A quantum dot of 23 unit cubes in four layers

Layer 1:
· · · · ·
· · · · ·
A · · · ·
B · · · ·

Layer 2:
· · · C D
E F · G ·
H I J K ·
L M N · ·

Layer 3:
· · · · ·
O P · · ·
Q R S · ·
· · T · ·

Layer 4:
· · · · ·
U V · · ·
W · · · ·
· · · · ·

Layers are stacked along z, with x to the right and y up the page. Bound the lowest eigenvalue λ of the continuum −∇² in the union of A to W, with ψ = 0 on its surface. How much does λ rise when one cube is removed?

Bounds, including those on each rise, are rounded outwards (lower ones down, upper ones up). Gaps and rises come from the printed bounds.

Enlarging the dot lowers λ, so the enclosing 5×4×4 box gives λ ≥ π²(1/25 + 1/16 + 1/16) ≥ 1.628. The ball of the same volume 23, with a radius just under 1.7642, lies lower too (Faber–Krahn), so λ ≥ π²/1.7642² ≥ 3.171. Along a wall-to-wall chord of length ℓ, the kinetic energy is at least π²/ℓ² per unit probability. Summed over the axis-parallel chords through a point, 1/ℓ² is 1/16 + 1/16 + 1/9 = 17/72 in H; 1/16 + 1/9 + 1/4 = 61/144 in I and Q; 1/9 + 1/9 + 1/4 = 17/36 in E, F and L; 1/16 + 1/4 + 1/4 = 9/16 in J; 1/9 + 1/4 + 1/4 = 11/18 in N, O, P, R, S and U; 1/16 + 1/9 + 1 = 169/144 in K; and no less in A, B, C, D, G, M, T, V and W. So λ ≥ 17π²/72 ≥ 2.330.

A plane section, which costs at least its own lowest level (certified separately), can replace two of the chords. Each cube then pays for its section and for the chord normal to it.

normal | sections and their lower bounds | a cheapest cube | λ ≥
x | ABEHLOQUW 3.16; FIMPRV 4.48; JNST 4.93; CGK 10.96; D 19.73 | H: 3.16 + π²/16 | 3.77
y | AHIJKQRSW 3.34; EFOPUV 3.56; BLMNT 8.98; CD 12.33; G 19.73 | H: 3.34 + π²/9 | 4.43
z | CDEFGHIJKLMN 2.68; OPQRST 4.66; UVW 9.58; AB 12.33 | H: 2.68 + π²/16 | 3.29

The inscribed 2×2×2 box EFHIOPQR gives λ ≤ 3π²/4 ≤ 7.403. A better trial state mixes the normalized ground states of four boxes, each extended by zero: u₁ on EFHIOPQR (2×2×2, level 7.403), u₂ on EHOQUW (1×2×3, level 13.44), u₃ on HIJLMN (3×2×1, level 13.44) and u₄ on HIJQRS (3×1×2, level 13.44). Where they overlap, (∫uᵢuⱼ, ∫∇uᵢ·∇uⱼ) is (0.486, 2.94) for u₁u₂ and u₁u₄; (0.154, 0.170) for u₁u₃; (0.0408, −0.0111) for u₂u₃; (0.174, 0.812) for u₂u₄; (0.360, 2.18) for u₃u₄. These are rounded to the safe side, and ψ = 10u₁ + u₂ + 2u₃ + u₄ has ∫ψ² ≥ 133.5512 and ∫|∇ψ|² ≤ 955.6396, so λ ≤ 7.156.

Hersch's method gives each shared face its own number p, and adds p∫ψ² over that face to the energy on one side and −p∫ψ² on the other, which changes nothing in total. Each cube then separates into intervals with these Robin coefficients at their ends (∞ at walls), and λ is at least the lowest cube's level. The table gives each interval's two coefficients and its ground state, with rounded constants and coordinates measured within the cube, and adds up the exact levels, each rounded down.

cube | x ends: ground state | y | z | level ≥
A | (∞, ∞): sin(πx) | (0.9, ∞): sin(1.99(1−y)) | (∞, −2.8): sinh(2.78z) | 9.86 + 3.97 − 7.72 = 6.11
B | (∞, ∞): sin(πx) | (∞, −0.9): sin(0.542y) | (∞, −2.1): sinh(2.03z) | 9.86 + 0.29 − 4.12 = 6.03
C | (∞, 3.7): sin(2.54x) | (−3.2, ∞): sinh(3.19(1−y)) | (∞, ∞): sin(πz) | 6.45 − 10.18 + 9.86 = 6.13
D | (−3.7, ∞): sinh(3.70(1−x)) | (∞, ∞): sin(πy) | (∞, ∞): sin(πz) | −13.66 + 9.86 + 9.86 = 6.06
E | (∞, −0.1): sin(1.50x) | (−0.5, ∞): sin(1.17(1−y)) | (∞, −0.1): sin(1.50z) | 2.26 + 1.35 + 2.26 = 5.87
F | (0.1, ∞): sin(1.63(1−x)) | (−0.6, ∞): sin(1.05(1−y)) | (∞, −0.2): sin(1.43z) | 2.66 + 1.10 + 2.05 = 5.81
G | (∞, ∞): sin(πx) | (−3.7, 3.2): cosh(3.70(1−y) + 1.3) | (∞, ∞): sin(πz) | 9.86 − 13.70 + 9.86 = 6.02
H | (∞, 0): sin(πx/2) | (1.7, 0.5): cos(1.29y − 0.92) | (2.8, 0.2): sin(1.29z + 0.43) | 2.46 + 1.66 + 1.66 = 5.78
I | (0, 1.4): cos(0.967x) | (1.9, 0.6): cos(1.36y − 0.95) | (∞, 0.3): sin(1.74z) | 0.93 + 1.85 + 3.03 = 5.81
J | (−1.4, 3.2): sinh(1.32(1−x) + 0.44) | (1.3, ∞): sin(2.12(1−y)) | (∞, 0.4): sin(1.79z) | −1.75 + 4.49 + 3.20 = 5.94
K | (−3.2, ∞): sinh(3.19(1−x)) | (∞, 3.7): sin(2.54y) | (∞, ∞): sin(πz) | −10.18 + 6.45 + 9.86 = 6.13
L | (∞, 0.4): sin(1.79x) | (∞, −1.7): sinh(1.55y) | (2.1, ∞): sin(2.31(1−z)) | 3.20 − 2.42 + 5.33 = 6.11
M | (−0.4, −0.1): cosh(0.740(1−x) − 0.14) | (∞, −1.9): sinh(1.80y) | (∞, ∞): sin(πz) | −0.55 − 3.24 + 9.86 = 6.07
N | (0.1, ∞): sin(1.63(1−x)) | (∞, −1.3): sinh(0.978y) | (∞, 1): sin(2.03z) | 2.66 − 0.96 + 4.11 = 5.81
O | (∞, −0.1): sin(1.50x) | (0, ∞): cos(πy/2) | (0.1, 1.5): cos(1.05z − 0.095) | 2.26 + 2.46 + 1.10 = 5.82
P | (0.1, ∞): sin(1.63(1−x)) | (−0.4, ∞): sin(1.26(1−y)) | (0.2, 2.3): sin(1.24(1−z) + 0.49) | 2.66 + 1.59 + 1.53 = 5.78
Q | (∞, 0): sin(πx/2) | (∞, 0): sin(πy/2) | (−0.2, 2.1): sin(0.940(1−z) + 0.42) | 2.46 + 2.46 + 0.88 = 5.80
R | (0, 1.3): cos(0.943x) | (∞, 0.4): sin(1.79y) | (−0.3, ∞): sin(1.35(1−z)) | 0.88 + 3.20 + 1.82 = 5.90
S | (−1.3, ∞): sinh(0.978(1−x)) | (2, ∞): sin(2.29(1−y)) | (−0.4, ∞): sin(1.26(1−z)) | −0.96 + 5.23 + 1.59 = 5.86
T | (∞, ∞): sin(πx) | (∞, −2): sinh(1.92y) | (−1, ∞): (1−z) | 9.86 − 3.67 = 6.19
U | (∞, 0.6): sin(1.88x) | (0.9, ∞): sin(1.99(1−y)) | (−1.5, ∞): sinh(1.29(1−z)) | 3.53 + 3.97 − 1.66 = 5.84
V | (−0.6, ∞): sin(1.05(1−x)) | (∞, ∞): sin(πy) | (−2.3, ∞): sinh(2.25(1−z)) | 1.10 + 9.86 − 5.06 = 5.90
W | (∞, ∞): sin(πx) | (∞, −0.9): sin(0.542y) | (−2.1, ∞): sinh(2.03(1−z)) | 9.86 + 0.29 − 4.12 = 6.03

Hence λ ≥ 5.78, set by H and P, which beats the planes' 4.43. Subdividing tightens this. Each row below uses the optimal p on its grid for the lower bound, and Rayleigh–Ritz with piecewise triquadratic functions for the upper one. Graded parts grow as 1:3:5 from both ends.

parts per side | numbers p | functions | lower | upper | gap/upper | time
1 | 34 | 71 | 5.85 | 6.58 | 11% | 10 ms
2 equal | 412 | 967 | 6.09 | 6.46 | 5.7% | 60 ms
4 equal | 3856 | 9647 | 6.25 | 6.43 | 2.8% | 0.9 s
4 graded | 3856 | 9647 | 6.29 | 6.42 | 2.0% | 1.0 s
6 graded | 13644 | 34871 | 6.347 | 6.408 | 0.95% | 11 s

Removing a cube can only raise λ. The same method encloses the new level, here for seven of the cubes, favouring the well-occupied ones, beside the (uncertified) probability that each held before. Rises are measured from [6.347, 6.408].

removed | probability | lower | upper | rise
E | 8.1% | 7.87 | 8.21 | 22% to 30%
H | 13% | 8.33 | 8.67 | 29% to 37%
I | 16% | 8.70 | 8.94 | 35% to 41%
P | 11% | 8.26 | 8.55 | 28% to 35%
Q | 12% | 8.43 | 8.77 | 31% to 39%
R | 13% | 9.17 | 9.45 | 43% to 49%
U | 0.9% | 6.49 | 6.62 | 1.2% to 4.4%